A Jastrow factor for the transverse-field Ising model on a square

Each site has a spin ½ with Pauli matrices X, Y, Z, and a string is a product of these. Enclose the lowest eigenvalue E₀ of
  H = Z₁Z₂ + Z₁Z₄ + Z₂Z₃ + Z₃Z₄ − 3X₁ − 2X₂ − 2X₃ − 3X₄

Bounds are rounded outwards (lower ones down, upper ones up). Percentages come from the rounded numbers as printed.

Call a bond broken if its ZZ term is positive, and let ψ be the product of a factor x for each broken bond. No off-diagonal element of H is positive, so the least value of Hψ/ψ is a lower bound (Barta). Flipping a spin multiplies ψ by x for each of its bonds that breaks, and by 1/x for each that heals. Divide the size of each ZZ coupling into shares for its first and second site. Then Hψ/ψ is a sum over sites of a field term, the coefficient of X times those factors, and a bond term, the shares of the broken bonds minus those of the others. Each site can be minimized separately. Take
bond | x | shares of its two sites
1–2 | 4/5 | 3/4, 1/4
1–4 | 4/5 | 1/2, 1/2
2–3 | 4/5 | 1/2, 1/2
3–4 | 4/5 | 1/4, 3/4
Each line names a site's bonds, and gives its field term plus its bond term for every pattern, in binary order with 1 for broken (00, 01, 10, 11 for two bonds):
  site 1 (1–2, 1–4), x = (4/5, 4/5), shares (3/4, 1/2): −48/25 − 5/4, −3 − 1/4, −3 + 1/4, −75/16 + 5/4; least −55/16
  site 2 (1–2, 2–3), x = (4/5, 4/5), shares (1/4, 1/2): −32/25 − 3/4, −2 + 1/4, −2 − 1/4, −25/8 + 3/4; least −19/8
  site 3 (2–3, 3–4), x = (4/5, 4/5), shares (1/2, 1/4): −32/25 − 3/4, −2 − 1/4, −2 + 1/4, −25/8 + 3/4; least −19/8
  site 4 (1–4, 3–4), x = (4/5, 4/5), shares (1/2, 3/4): −48/25 − 5/4, −3 + 1/4, −3 − 1/4, −75/16 + 5/4; least −55/16
So E₀ ≥ −55/16 − 19/8 − 19/8 − 55/16 = −93/8 = −11.625.

For an upper bound, start from the state with X₁ = X₂ = X₃ = X₄ = 1. With c = cos θ and s = sin θ, U = exp(iθG/2) has U†PU = cP + i·sPG if P anticommutes with G. Apply U in turn for
  G = Z₂Y₃, c₁ = 24/25, s₁ = −7/25
  G = Z₃Y₄, c₂ = 40/41, s₂ = −9/41
  G = Y₁Z₂, c₃ = 40/41, s₃ = −9/41
Only products of the fixed strings have nonzero means in the starting state, so ⟨Z₁Z₂⟩ = s₃ = −9/41, ⟨Z₁Z₄⟩ = s₁s₂s₃ = −567/42025, ⟨Z₂Z₃⟩ = s₁ = −7/25, ⟨Z₃Z₄⟩ = s₂ = −9/41, ⟨X₁⟩ = c₃ = 40/41, ⟨X₂⟩ = c₁c₃ = 192/205, ⟨X₃⟩ = c₁c₂ = 192/205, ⟨X₄⟩ = c₂ = 40/41. This gives ⟨H⟩ = −9/41 − 567/42025 − 7/25 − 9/41 − 3·(40/41) − 2·(192/205) − 2·(192/205) − 3·(40/41) ≤ −10.3325.

Hence −11.625 ≤ E₀ ≤ −10.3325, a gap of 13% of the trial energy's depth below the spectrum's mean (at 0). Numerically (uncertified) E₀ ≈ −10.4313, so the lower bound has 92% of the slack.